Proving Temple's hypothesis for ¹Σ⁺, ³Σ⁺ and ³Π in BHeH⁶⁺ (line, R = 0.6 bohr)

Two electrons move in the continuum around fixed nuclei: B, H and He lie on a line in that order, with spacing R, where R = 0.6. In atomic units Ĥ = h₁ + h₂ + 1/r₁₂, with h = −∇²/2 − 5/r_B − 1/r_H − 2/r_He. Energies omit the nuclear repulsion, 2/0.6 + 5/0.6 + 10/1.2 = 20. The point group is C∞v, of whose rotations about the z axis only multiples of 45° are used to sort the states. In each of the sectors ¹Σ⁺ (totally symmetric), ³Σ⁺ and ³Π (transforming like x), the levels are E₀ ≤ E₁ ≤ …, with each multiplet counted once. How much repulsion must a bound on E₁ keep for Temple's inequality to bound E₀?

Bounds are rounded outwards (lower ones and ρ down, upper ones up). Gaps and widths come from the printed numbers, and the gaps are rounded up.

For a normalized ψ of K symmetrized correlated Gaussians, λ = ⟨Ĥ⟩ is an upper bound and r = (Ĥ − λ)ψ is the residual. If λ < ρ ≤ E₁, then (Ĥ − E₀)(Ĥ − ρ) ≥ 0, which gives Temple's E₀ ≥ λ − ‖r‖²/(ρ − λ). Even with half its kinetic energy, h is certified to stay above −31. So with T the electrons' kinetic energy and any s > 0, Ĥ + c ≥ (T + s)/2 for c = 62 + s/2. Dividing the product by Ĥ + c discounts the residual's short wavelengths, and gives the weighted bound E₀ ≥ λ − μ(ρ + c)/(ρ − λ) for a certified μ ≥ 2⟨r|(T + s)⁻¹|r⟩. Both norms are rounded up far enough to cover the rounding of λ.

The states of h below −1.65 are counted by the eigenvalues above 1 of its Birman–Schwinger kernel. Expanding that in 1950 Sturmians, with a bound on the rest, shows that eigenvalue number 30 is at most 0.974, so there are only 29: 9×σ + 6×π + 3×δ + φ. Gaussian orbitals |i⟩ approximate those, and 4×σ + 2×π more, marked °, allow for correlation. Bounds on their residuals prove h ≥ Σ eᵢ|i⟩⟨i| − 1.65(1 − P), where P projects on all 37. These are the main ones used below, with their radius about the centre of charge, their mean inverse distance from each kind of centre (which shows where they sit) and their e:

orbital | √⟨r²⟩ | ⟨1/r_B⟩ | ⟨1/r_H⟩ | ⟨1/r_He⟩ | e
1σ | 0.489 | 4.97 | 1.75 | 0.86 | −15.890
2σ | 0.783 | 1.36 | 2.16 | 2.08 | −8.184
1π | 0.947 | 1.39 | 1.24 | 0.86 | −5.801
3σ | 1.25 | 1.35 | 1.01 | 0.70 | −5.133
4σ | 1.1 | 1.24 | 1.25 | 1.57 | −4.646
2π | 1.4 | 0.85 | 0.88 | 0.90 | −3.586
5σ | 1.7 | 0.74 | 0.88 | 0.82 | −3.486
3π | 2.1 | 0.69 | 0.65 | 0.52 | −2.867
6σ | 2.4 | 0.66 | 0.55 | 0.42 | −2.586
5π | 2.8 | 0.48 | 0.49 | 0.49 | −1.996
10σ° | 1.4 | 2.19 | 1.76 | 0.91 | −1.196
11σ° | 1.4 | 2.51 | 1.37 | 2.55 | −0.686
7π° | 1.5 | 1.41 | 1.52 | 1.05 | −0.281
12σ° | 1.5 | 1.98 | 2.22 | 1.20 | −0.162
8π° | 1.5 | 2.19 | 1.30 | 0.74 | 0.126
13σ° | 0.99 | 2.90 | 1.57 | 2.33 | 0.546

Without repulsion a configuration has its bare energy, the sum of its e. A state with an electron outside P is only known to lie above −15.890 − 1.65 = −17.540, a ceiling on every bound from these orbitals. Bazley's projection restores part of the repulsion: by Cauchy–Schwarz, 1/r₁₂ is at least the operator that is (Q r₁₂ Q)⁻¹ on a set Q of configurations and 0 elsewhere, so that replacement lowers every level. A bound is set either by an eigenvalue of the matrix inside Q or by something left outside. Q starts from the lowest two configurations. Each later step adds the lowest one outside if that holds the bound down, and otherwise the one that gains most at that step. The first few give a certificate: with their bare energies D on a diagonal and a rounded matrix M ≥ Q r₁₂ Q, completing squares in D + M⁻¹ − x leaves as many negative ones as there are eigenvalues below x. That is done with the exact M⁻¹ and shown rounded, without terms under 0.0005, and rounding M and x can leave it a little below the table's row for the same configurations. The conclusions use each table's last row, and not these short certificates. Each table also shows how far below λ the two bounds on E₀ fall with that ρ, rounded up.

¹Σ⁺ has 13·14/2 (σ⊗σ) + 8·9/2 (π⊗π) + 3·4/2 (δ⊗δ) + 1·2/2 (φ⊗φ) = 134 configurations. With K = 256 (50 s), λ = −28.8237679, ‖r‖² = 2.43, s = 20, c = 72 and μ = 1.27×10⁻⁶.

added to Q | its bare energy | ρ set by | ρ | ρ − λ | Temple gap | weighted gap
nothing |  | 1σ 2σ | −24.074 | 4.7497679 | 0.512 | 0.0000129
(1σ)² | −15.890 − 15.890 = −31.780 | 1σ 2σ | −24.074 | 4.7497679 | 0.512 | 0.0000129
1σ 2σ | −15.890 − 8.184 = −24.074 | Q's matrix | −23.017 | 5.8067679 | 0.419 | 0.0000108
1σ 4σ | −15.890 − 4.646 = −20.536 | Q's matrix | −22.965 | 5.8587679 | 0.415 | 0.0000107
1σ 5σ | −15.890 − 3.486 = −19.376 | Q's matrix | −22.953 | 5.8707679 | 0.414 | 0.0000107
1σ 13σ° | −15.890 + 0.546 = −15.344 | Q's matrix | −22.944 | 5.8797679 | 0.414 | 0.0000106
1σ 11σ° | −15.890 − 0.686 = −16.576 | Q's matrix | −22.931 | 5.8927679 | 0.413 | 0.0000106
all 134 |  | Q's matrix | −22.830 | 5.9937679 | 0.406 | 0.0000105

Dropping the repulsion already gives ρ > λ. For the first three, with x = −22.967:

rows of M | rows of M⁻¹, to four decimals | diagonal of D + M⁻¹ − x
0.441  −0.090  −0.067 | 2.3490  0.2642  0.1810 | −6.4640
−0.090  0.972  −0.251 | 0.2642  1.1155  0.2408 | 0.0085
−0.067  −0.251  1.236 | 0.1810  0.2408  0.8678 | 3.2988

The quadratic form is about −6.464(v₁ − 0.041v₂ − 0.028v₃)² + 3.304(v₃ + 0.075v₂)² + 0.0006v₂². Outside Q nothing is below 1σ 3σ at −21.023, so E₁ ≥ −22.967, against the table's −22.965.

³Σ⁺ has 13·12/2 (σ⊗σ) + 8·7/2 (π⊗π) + 3·2/2 (δ⊗δ) = 109 configurations. With K = 256 (51 s), λ = −22.974425, ‖r‖² = 2.17, s = 20, c = 72 and μ = 8.68×10⁻⁶.

added to Q | its bare energy | ρ set by | ρ | ρ − λ | Temple gap | weighted gap
nothing |  | 1σ 3σ | −21.023 | 1.951425 | 1.12 | 0.000227
1σ 2σ | −15.890 − 8.184 = −24.074 | 1σ 3σ | −21.023 | 1.951425 | 1.12 | 0.000227
1σ 3σ | −15.890 − 5.133 = −21.023 | 1σ 4σ | −20.536 | 2.438425 | 0.890 | 0.000184
1σ 4σ | −15.890 − 4.646 = −20.536 | Q's matrix | −20.090 | 2.884425 | 0.753 | 0.000157
1σ 6σ | −15.890 − 2.586 = −18.476 | Q's matrix | −20.062 | 2.912425 | 0.746 | 0.000155
1σ 10σ° | −15.890 − 1.196 = −17.086 | Q's matrix | −20.031 | 2.943425 | 0.738 | 0.000154
1σ 12σ° | −15.890 − 0.162 = −16.052 | Q's matrix | −20.025 | 2.949425 | 0.736 | 0.000153
all 109 |  | Q's matrix | −19.981 | 2.993425 | 0.725 | 0.000151

Dropping the repulsion already gives ρ > λ. For the first three, with x = −20.091:

rows of M | rows of M⁻¹, to four decimals | diagonal of D + M⁻¹ − x
1.029  −0.118  −0.215 | 1.0206  0.1095  0.1735 | −2.9624
−0.118  1.089  0.007 | 0.1095  0.9300  0.0135 | −0.0020
−0.215  0.007  1.260 | 0.1735  0.0135  0.8232 | 0.3782

The quadratic form is about −2.962(v₁ − 0.037v₂ − 0.059v₃)² + 0.388(v₃ + 0.051v₂)² + 0.0011v₂². Outside Q nothing is below 1σ 5σ at −19.376, so E₁ ≥ −20.091, against the table's −20.090.

³Π has 13·8 (σ⊗π) + 8·3 (π⊗δ) + 3·1 (δ⊗φ) = 131 configurations. With K = 256 (76 s), λ = −20.505285, ‖r‖² = 2.92, s = 20, c = 72 and μ = 2.90×10⁻⁵. This ψ also reaches ³Φ, which Bazley's bound puts above −17.540.

added to Q | its bare energy | ρ set by | ρ | ρ − λ | Temple gap | weighted gap
nothing |  | 1σ 2π | −19.476 | 1.029285 | 2.84 | 0.001480
1σ 1π | −15.890 − 5.801 = −21.691 | 1σ 2π | −19.476 | 1.029285 | 2.84 | 0.001480
1σ 2π | −15.890 − 3.586 = −19.476 | Q's matrix | −18.783 | 1.722285 | 1.70 | 0.000897
1σ 5π | −15.890 − 1.996 = −17.886 | Q's matrix | −18.764 | 1.741285 | 1.68 | 0.000887
1σ 7π° | −15.890 − 0.281 = −16.171 | 1σ 3π | −18.757 | 1.748285 | 1.68 | 0.000884
1σ 3π | −15.890 − 2.867 = −18.757 | Q's matrix | −18.744 | 1.761285 | 1.66 | 0.000877
1σ 8π° | −15.890 + 0.126 = −15.764 | Q's matrix | −18.736 | 1.769285 | 1.66 | 0.000874
all 131 |  | Q's matrix | −18.714 | 1.791285 | 1.64 | 0.000863

Dropping the repulsion already gives ρ > λ. For the first three, with x = −18.765:

rows of M | rows of M⁻¹, to four decimals | diagonal of D + M⁻¹ − x
0.965  −0.157  −0.048 | 1.0577  0.1208  0.0351 | −1.8683
−0.157  1.483  −0.372 | 0.1208  0.7120  0.0993 | 0.0010
−0.048  −0.372  2.727 | 0.0351  0.0993  0.3809 | 1.2599

The quadratic form is about −1.868(v₁ − 0.065v₂ − 0.019v₃)² + 1.261(v₃ + 0.081v₂)² + 0.0006v₂². Outside Q nothing is below 1σ 3π at −18.757, so E₁ ≥ −18.765, against the table's −18.764.

Below, E₀ is enclosed by λ and the smallest gap. Separate Ritz calculations bound E₁ from above. The width of E₀'s enclosure is given relative to the ionization energy (the ion's ground energy, from a separate trial function, less this level's upper bound: −15.886 + 28.823 = 12.937 for ¹Σ⁺, −15.886 + 22.974 = 7.088 for ³Σ⁺, −15.886 + 20.505 = 4.619 for ³Π).

sector | leading configurations of E₀ → E₁ (uncertified) | E₀ | width | E₁ | E₁ − E₀
¹Σ⁺ | (1σ)² (98%) → 1σ 2σ (97%) | [−28.8237784, −28.8237679] | 0.000081% | [−22.83, −22.765] | [5.993, 6.059]
³Σ⁺ | 1σ 2σ (99%) → 1σ 3σ (96%) | [−22.974576, −22.974425] | 0.0021% | [−19.981, −19.948] | [2.993, 3.027]
³Π | 1σ 1π (98%) → 1σ 2π (96%) | [−20.506148, −20.505285] | 0.019% | [−18.714, −18.684] | [1.791, 1.823]

The second Ritz value of ψ's Gaussians, −22.762 in ¹Σ⁺, −19.944 in ³Σ⁺ and −18.676 in ³Π, is above E₁ and would be a false ρ. The lowest triplet is ³Σ⁺, as the same methods give ³Π ≥ −20.506148, ³Δ ≥ −18.353 and at least −17.540 in every other sector.